Exactly solvable pieces for the spin-1 Heisenberg model on an eight-coordinated trigonal net, J = (1, 1/3)

Spins 1 sit on an infinite eight-coordinated trigonal net. Its 3D cell has three sites (A1 to A3), and A2(0,1,0) is A2 shifted by (0,1,0) cells. Each cell's twelve bonds form two symmetry classes:
class 1, J₁ = 1: A1–A2(0,1,0), A1–A2(1,−1,−1), A1–A3(1,0,0), A1–A3(−1,1,−1), A2–A3(−1,0,−1), A2–A3(0,1,1) (making sheets)
class 2, J₂ = 1/3: A1–A2, A1–A2(1,0,−1), A1–A3, A1–A3(0,1,−1), A2–A3(−1,0,0), A2–A3(0,1,0) (making a connected net)
H = Σ J Sᵢ·Sⱼ counts each bond once, with ħ = 1. Bound the ground-state energy per site, e.

Decimal bounds are rounded outwards (lower ones down, upper ones up). Gaps and percentages come from the printed numbers.

Let cₖ be the mean of ⟨S·S⟩ over class k. The classes have 2 and 2 bonds per site, so e = 2c₁ + (2/3)c₂. An operator inequality on a small piece, averaged over its symmetry copies, constrains c₁ and c₂ in any state. Minimizing e under such constraints gives a lower bound. A piece's sites are numbered as listed, and a sum of spins shares its letter with its quantum number.

Single bonds allow −2 ≤ c₁, c₂ ≤ 1, so e ≥ −16/3, with the optimum c = (−2, −2).

Stars.
(a) On the four-arm star {A1, A2(0,1,0), A3(1,0,0), A2(1,−1,−1), A3(−1,1,−1)}, K = S₂+S₃+S₄+S₅ and T = S₁+K give S₁·K = (1/2)T(T+1) − (1/2)K(K+1) − 1, with minimum −5 at (K, T) = (4, 3) (next −4 at (3, 2), then −3 at (2, 1)). Its four bonds of class 1 give 4c₁ ≥ −5, which the last optimum's −8 violates.
(b) On the eight-arm star {A1, A2, A3, A2(0,1,0), A3(1,0,0), A2(1,0,−1), A3(0,1,−1), A2(1,−1,−1), A3(−1,1,−1)}, K = S₂+…+S₉ and T = S₁+K give S₁·K = (1/2)T(T+1) − (1/2)K(K+1) − 1, with minimum −9 at (K, T) = (8, 7) (next −8 at (7, 6), then −7 at (6, 5)). Its bonds 1–4, 1–5, 1–8, 1–9 (class 1) and 1–2, 1–3, 1–6, 1–7 (class 2) give 4c₁ + 4c₂ ≥ −9, which the last optimum's −16 violates.
By (a) and (b), e = (1/3)(4c₁) + (1/6)(4c₁ + 4c₂) ≥ −5/3 − 3/2 = −19/6, now at c = (−5/4, −1).

Simplices.
(c) On the triangle {A1, A2(0,1,0), A3(−1,1,−1)}, T = S₁+S₂+S₃ gives S₁·S₂ + S₁·S₃ + S₂·S₃ = (1/2)T(T+1) − 3, with minimum −3 at T = 0 (next −2 at 1, then 0 at 2). Its three bonds of class 1 give 3c₁ ≥ −3, which the last optimum's −15/4 violates.
By (b) and (c), e = (1/6)(4c₁ + 4c₂) + (4/9)(3c₁) ≥ −3/2 − 4/3 = −17/6, now at c = (−1, −5/4).

Complete multipartite pieces gain nothing, as c = (−1, −5/4) still satisfies the one inequality kept for these pieces: 2c₁ + 2c₂ ≥ −6, from equal weights on the square {A1, A1(1,0,0), A3(1,0,0), A3(0,1,−1)} (opposite corners first).

Pieces with weighted inner bonds.
(d) On the bow tie {A1, A2(0,1,0), A3(−1,1,−1), A3(1,0,0), A2(1,−1,−1)}, K = S₂+S₃, L = S₄+S₅, M = K+L and T = S₁+M give 2S₁·M + S₄·S₅ + S₂·S₃ = T(T+1) − M(M+1) + (1/2)L(L+1) + (1/2)K(K+1) − 6, with minimum −8 at (K, L, M, T) = (1, 1, 2, 1), (1, 2, 3, 2) and (2, 2, 4, 3) (next −7 at (0, 1, 1, 0) and (0, 2, 2, 1)), up to swapping like groups of sites. Its six bonds of class 1, counted with their weights, give 10c₁ ≥ −8, which the last optimum's −10 violates.
(e) On the 9-site piece {A1, A2, A3, A2(1,0,−1), A3(0,1,−1), A2(0,1,0), A3(−1,1,−1), A3(1,0,0), A2(1,−1,−1)}, K = S₆+S₇, L = S₈+S₉, M = S₂+S₃+S₄+S₅+K+L and T = S₁+M give 2S₁·M + S₈·S₉ + S₆·S₇ = T(T+1) − M(M+1) + (1/2)L(L+1) + (1/2)K(K+1) − 6, with minimum −16 at (K, L, M, T) = (1, 1, 6, 5), (1, 2, 7, 6) and (2, 2, 8, 7) (next −15 at (0, 1, 5, 4) and (0, 2, 6, 5)), up to swapping like groups of sites. Its bonds 1–6, 1–7, 1–8, 1–9, 6–7, 8–9 (class 1) and 1–2, 1–3, 1–4, 1–5 (class 2), counted with their weights, give 10c₁ + 8c₂ ≥ −16, which the last optimum's −20 violates.
By (d) and (e), e = (7/60)(10c₁) + (1/12)(10c₁ + 8c₂) ≥ −14/15 − 4/3 = −34/15, now at c = (−4/5, −1).

Trial states give upper bounds.
Point the spins in a plane, with A1 at 0°, A2 at 95°, A3 at 210°, and turn them by 265°, 35° and 95° per cell along the three axes. Then c₁ = (2/3)cos 115° + (1/3)cos 130° and c₂ = (1/3)cos 95° + (2/3)cos 150°, so e ≤ −1.3962.
Put A3 down and A1 and A2 up in every cell. Then 4 of 6 and 4 of 6 bonds are antiparallel, so c = (−1/3, −1/3) and e ≤ −8/9 < −0.8888.
On each antiparallel bond of class 1, with i up and j down, now apply exp(−2iθ SˣᵢSʸⱼ), and write s = sin θ, u = cos θ. These gates commute, and a partner of spin S shortens a site's mean spin by u^(2S). Summing 2S over a site's partners gives m = 4 (A1, A2) and 8 (A3). With g = uᵐ⁻¹, a gated bond's ⟨S·S⟩ is multiplied by gᵢgⱼ + s(gᵢ + gⱼ), and any other's by u^(2S) for each partner that its ends don't share:
  c₁ = (1/3)u⁴ − (2/3)u¹⁰ − (2/3)su³ − (2/3)su⁷
  c₂ = (1/3)u⁸ − (2/3)u¹²
At s = 0.17, c ≈ (−0.4721, −0.2627) and e ≤ −1.1193.
Or isolate the two-arm star {A1, A2(0,1,0), A3(1,0,0)}, repeated in every cell. Rotation-averaged ground states make all other bonds vanish. On {A1, A2(0,1,0), A3(1,0,0)}, K = S₂+S₃ and T = S₁+K give S₁·K = (1/2)T(T+1) − (1/2)K(K+1) − 1, with minimum −3 at (K, T) = (2, 1). So e ≤ (−3)/3 = −1.

Each row keeps the pieces above it, except in the last column. Gaps run from the exact fractions above to the −1.3962 of the coplanar state, relative to its magnitude.
pieces added | inequalities kept for these pieces (the strongest for each left side) | e ≥ | gap | e ≥ from these and single bonds
single bonds | 4 | −5.3334 | 282% | −5.3334
stars | 7 | −3.1667 | 127% | −3.1667
simplices | 1 | −2.8334 | 103% | −3.3334
complete multipartite pieces | 1 | −2.8334 | 103% | −4.6667
pieces with weighted inner bonds | 14 | −2.2667 | 62% | −2.2667
The last column also rests on:
  for simplices, e = (2/3)c₂ + (2/3)(3c₁) ≥ −4/3 − 2 = −10/3
  for complete multipartite pieces, e = (4/3)c₁ + (1/3)(2c₁ + 2c₂) ≥ −8/3 − 2 = −14/3
Of the inequalities kept in all rows together, 17 aren't printed above, as no bound in the table needs them.

So −2.2667 ≤ e ≤ −1.3962. The coplanar state, with c ≈ (−0.4960, −0.6064), leaves slack 3.0400 in (d) and 6.1888 in (e). Multiplied by 7/60 and 1/12, that is 41% and 59% of the gap of 0.8705. With e ≤ −1.3962, single bonds and the lettered inequalities force −0.800 ≤ c₁ ≤ −0.053; −1.933 ≤ c₂ ≤ 0.306.

Varying J₂ alone also uses:
  4c₂ ≥ −5, from equal weights on the four-arm star {A1, A2, A3, A2(1,0,−1), A3(0,1,−1)}
The bound is then a broken line:
J₂ | optimal c | e ≥
0 to 4/5 | (−4/5, −1) | −8/5 − 2J₂
4/5 to 2 | (−3/5, −5/4) | −6/5 − (5/2)J₂